Bounds on the charge dispersion of a superconducting island with Josephson energy −8 cos 2φ + 8 cos 3φ − 10 cos 4φ

A superconducting island has H = 4(n − g)² + V in units of its charging energy e²/2C, with V = −8 cos 2φ + 8 cos 3φ − 10 cos 4φ. The phase φ has period 2π, and n = −i d/dφ counts Cooper pairs, with no cut-off. The offset charge is g. Bound the charge dispersion, Δ, which is the ground energy at g = ½ minus that at g = 0.

Bounds, including derived ones, are rounded outwards (lower ones down, upper ones up). The relative width of Δ's interval comes from the printed numbers.

Gauging g away makes ψ periodic at g = 0 and antiperiodic at g = ½. Let E₀ be the lowest periodic level, and E₊ and E₋ the lowest even and odd antiperiodic ones, so that Δ = min(E₊, E₋) − E₀. In z = cos φ, V = −80z⁴ + 32z³ + 64z² − 24z − 2. Each of these states has the sign of a known function G, so μₜ = ∫zᵗ Gψ dφ are moments of a positive measure (Handy and Bessis). Write (H − E)Gh = GR, with primes for d/dz. Then ∫GRψ = 0 for h = zᵗ is their recursion, and their Hankel minors are nonnegative.
For E₀, with G = 1 and μ₀ = 1:
  R = (4z² − 4)h″ + 4zh′ + (−80z⁴ + 32z³ + 64z² − 24z − 2 − E)h
  −80μₜ₊₄ + 32μₜ₊₃ + 64μₜ₊₂ − 24μₜ₊₁ + [2(2t² − 1) − E]μₜ − 4t(t − 1)μₜ₋₂ = 0
  μ₄ = (−2 − E − 24μ₁ + 64μ₂ + 32μ₃)/80
  μ₅ = (−4 − 2E − 38μ₁ − 5Eμ₁ + 8μ₂ + 384μ₃)/400
  μ₆ = (−248 − 24E − 556μ₁ − 10Eμ₁ + 1646μ₂ − 25Eμ₂ + 808μ₃)/2000
  μ₂μ₄ − μ₃² = (−2μ₂ − Eμ₂ − 24μ₁μ₂ + 64μ₂² + 32μ₂μ₃ − 80μ₃²)/80 ≥ 0
For E₊, with G = cos(φ/2) and μ₀ = 1:
  R = (4z² − 4)h″ + (8z − 4)h′ + (−80z⁴ + 32z³ + 64z² − 24z − 1 − E)h
  −80μₜ₊₄ + 32μₜ₊₃ + 64μₜ₊₂ − 24μₜ₊₁ + [(4t² + 4t − 1) − E]μₜ − 4tμₜ₋₁ − 4t(t − 1)μₜ₋₂ = 0
  μ₄ = (−1 − E − 24μ₁ + 64μ₂ + 32μ₃)/80
  μ₅ = (−22 − 2E − 13μ₁ − 5Eμ₁ + 8μ₂ + 384μ₃)/400
  μ₆ = (−264 − 24E − 706μ₁ − 10Eμ₁ + 1871μ₂ − 25Eμ₂ + 808μ₃)/2000
  μ₂μ₄ − μ₃² = (−μ₂ − Eμ₂ − 24μ₁μ₂ + 64μ₂² + 32μ₂μ₃ − 80μ₃²)/80 ≥ 0
For E₋, with G = sin(φ/2) and μ₀ = 1:
  R = (4z² − 4)h″ + (8z + 4)h′ + (−80z⁴ + 32z³ + 64z² − 24z − 1 − E)h
  −80μₜ₊₄ + 32μₜ₊₃ + 64μₜ₊₂ − 24μₜ₊₁ + [(4t² + 4t − 1) − E]μₜ + 4tμₜ₋₁ − 4t(t − 1)μₜ₋₂ = 0
  μ₄ = (−1 − E − 24μ₁ + 64μ₂ + 32μ₃)/80
  μ₅ = (18 − 2E − 13μ₁ − 5Eμ₁ + 8μ₂ + 384μ₃)/400
  μ₆ = (−184 − 24E − 306μ₁ − 10Eμ₁ + 1871μ₂ − 25Eμ₂ + 808μ₃)/2000
  μ₂μ₄ − μ₃² = (−μ₂ − Eμ₂ − 24μ₁μ₂ + 64μ₂² + 32μ₂μ₃ − 80μ₃²)/80 ≥ 0

An h with R > 0 contradicts this, and so excludes E. For G = 1 and E = −6.3,
  h = −z⁸ + z⁷ + z⁶ − z⁴ + 0.4z³ − 0.1z² + 0.63z + 0.01
  h′ = −8z⁷ + 7z⁶ + 6z⁵ − 4z³ + 1.2z² − 0.2z + 0.63
  h″ = −56z⁶ + 42z⁵ + 30z⁴ − 12z² + 2.4z − 0.2
  R = 80z¹² − 112z¹¹ − 112z¹⁰ + 120z⁹ − 140.3z⁸ + 112.3z⁷ + 329.1z⁶ − 172z⁵ − 184.94z⁴ + 59.16z³ + 31.49z² − 4.611z + 0.843
R is positive for −1 < z < 1, with minimum 0.037 at z ≈ −0.953. Here h changes sign at z ≈ −0.0158. Kept only where h < 0, so that hR < 0, the test function is a trial state of energy below E, so E₀ < −6.3.
For G = sin(φ/2) and E = −8,
  h = z⁶ + z⁵ − 0.5z³ + 0.2z² + 0.4z + 0.286
  h′ = 6z⁵ + 5z⁴ − 1.5z² + 0.4z + 0.4
  h″ = 30z⁴ + 20z³ − 3z + 0.4
  R = −80z¹⁰ − 48z⁹ + 96z⁸ + 80z⁷ + 119z⁶ + 93.4z⁵ − 85.28z⁴ − 77.548z³ + 8.904z² + 12.736z + 2.002
R is positive for −1 < z < 1, with minimum 0.022 at z ≈ −0.831. As h > 0 too, the local energy E + R/h exceeds E, and E₋ > −8 (Barta).
The table has the best bounds found as more moments are used, each with an exactly checked h. Diagonalization guides the search for E.

moments up to | E₀ | E₊ | E₋ | Δ | seconds
z⁴ | [−26.2, 18.3] | [−25.1, 19.3] | [−25.1, 19.2] | ≤ 45.4 | 0.09
z⁶ | [−16.5, 6.3] | [−12.4, 6.2] | [−14.9, 13.2] | ≤ 22.7 | 0.09
z⁸ | [−11.4, 0.6] | [−1.7, 2.6] | [−10.4, 3.0] | ≤ 14 | 0.1
z¹⁰ | [−8.5, −4.6] | [−0.88, −0.29] | [−7.9, −5.4] | ≤ 3.1 | 0.1
z¹² | [−7.18, −6.47] | [−0.631, −0.53] | [−7.02, −6.62] | ≤ 0.56 | 0.1
z¹⁶ | [−6.852, −6.839] | [−0.5886, −0.5873] | [−6.8398, −6.8337] | ≤ 0.0183 | 0.2
z²⁰ | [−6.84570, −6.84558] | [−0.5879890, −0.5879823] | [−6.836880, −6.836832] | [0.008700, 0.008868] | 0.4
z²⁴ | [−6.84563894, −6.84563838] | [−0.58798577, −0.58798574] | [−6.83685726, −6.83685703] | [0.00878112, 0.00878191] | 0.6

The last interval for Δ has a width of 9.0×10⁻⁵ times its midpoint. At g = ½ the ground state is odd about φ = 0 in this gauge, and the first excitation energy lies in [6.24887126, 6.24887152].

The same method gives Δ as the capacitance is scaled, with V and the unit of energy kept. The factor 3 was not tried, as diagonalization gives too small a Δ there.

factor | Δ
0.5 | [0.565889, 0.565910]
1 | [0.00878112, 0.00878191]
2 | [0.000012514, 0.000012527]